Two electrons in a tilted box with a barrier, in one dimension

Two electrons (ħ = m = 1) move in the continuum between hard walls at x = ±8, in the potential v(x) = 0.1x + 2χ[0.75, 1.25], where χ is 1 on its interval and 0 elsewhere. They have the softened Coulomb repulsion w(r) = 0.5/√(r² + 1). E is the lowest singlet, and E′ the lowest triplet.

Bounds, including those on w, one-electron levels and Onsager's cost, are rounded outwards (lower ones down, upper ones up). Gaps and the percentage recovered come from the printed numbers.

The lowest one-electron levels are:
orbital | free wavenumber | energy to first order in v | certified at least
1 | (1/16)π | 0.019 + 0.120 | −0.401
2 | (1/8)π | 0.077 + 0.019 | −0.097
3 | (3/16)π | 0.173 + 0.086 | 0.200
4 | (1/4)π | 0.308 + 0.063 | 0.457
5 | (5/16)π | 0.482 + 0.040 | 0.596
Dropping w gives E ≥ −2 × 0.401 = −0.802, and w ≥ w(16) ≥ 0.031 raises that to −0.771.

Onsager: w is positive definite, so the two electrons with countercharges 0.8 and 0.8 at −6.25 and −4 have energy ≥ 0, self-terms included. In place of their repulsion, v gains 0.8w(|x + 6.25|) + 0.8w(|x + 4|), at a cost of ½(2 + 0.8² + 0.8²)w(0) + 0.64w(2.25) ≤ 0.950. The new levels give E ≥ 2 × 0.110 − 0.950 = −0.730, recovering 23% of w's effect (about 0.311).

A preliminary trial state gives E ≤ −0.49. Bazley's inequality w ≥ P[P(w + c)⁻¹P]⁻¹P − c holds for any projection P and shift c > 0. If P keeps the orbital products with energy under the cutoff −0.49 + c, all others stay at or above −0.49, and a finite matrix gives the bound. For the orbitals (1,1) alone, ⟨w⟩ ≈ 0.332 would become 1/1.982 − 0.2 ≈ 0.305 at c = 0.2. The cutoff −0.29 keeps (1,1) and (1,2), where 1/(w + 0.2) ≈ [[1.982, −0.214], [−0.214, 2.232]]. From unrounded entries and orbital energies, H becomes [[−0.4905, 0.0489], [0.0489, −0.2436]], which gives −0.500. The best trial state's main configurations in the first eight orbitals have these uncertified weights.
orbitals | energy | in that matrix's lowest state | in the best trial state
(1,1) | −2 × 0.401 = −0.802 | 0.9649 | 0.9387
(1,2) | −0.401 − 0.097 = −0.498 | 0.0351 | 0.0385
(2,2) | −2 × 0.097 = −0.194 | left out | 0.0131
(1,3) | −0.401 + 0.200 = −0.201 | left out | 0.0054
(2,3) | −0.097 + 0.200 = 0.103 | left out | 0.0018
(1,5) | −0.401 + 0.596 = 0.195 | left out | 0.0011
(3,3) | 2 × 0.200 = 0.400 | left out | 0.0005
all others | – | under 0.0005 | 0.0009

Rayleigh–Ritz gives upper bounds, and gaps are relative to w's effect, 0.311.
c | cutoff | states | lower | upper | gap | time
0.2 | −0.29 | 2 | −0.500 | −0.475 | 8.0% | 30 ms
0.7 | 0.21 | 7 | −0.4922 | −0.4890 | 1.0% | 30 ms
1.5 | 1.01 | 18 | −0.49109 | −0.49036 | 0.23% | 30 ms
3 | 2.51 | 47 | −0.49089 | −0.49077 | 0.039% | 30 ms
10 | 9.51 | 188 | −0.4908529 | −0.4908504 | 0.00080% | 70 ms
So −0.4908529 ≤ E ≤ −0.4908504. The trial state has ⟨w⟩ ≈ 0.282 and largest natural occupations 1.9607, 0.0375, 0.0016, 0.0001.

The same method encloses the other state.
state | bound without w | main orbitals and weight | lower | upper | minus E
lowest triplet | −0.498 | (1,2), 98% | −0.3290096 | −0.3290052 | [0.1618408, 0.1618477]

Other repulsions give:
w | E | E′ − E
0.05/√(r² + 1) | [−0.76726, −0.76724] | [0.28840, 0.28843]
0.125/√(r² + 1) | [−0.71843, −0.71842] | [0.26551, 0.26554]
0.25/√(r² + 1) | [−0.63927, −0.63926] | [0.22870, 0.22873]
0.75/√(r² + 1) | [−0.35867, −0.35866] | [0.10722, 0.10724]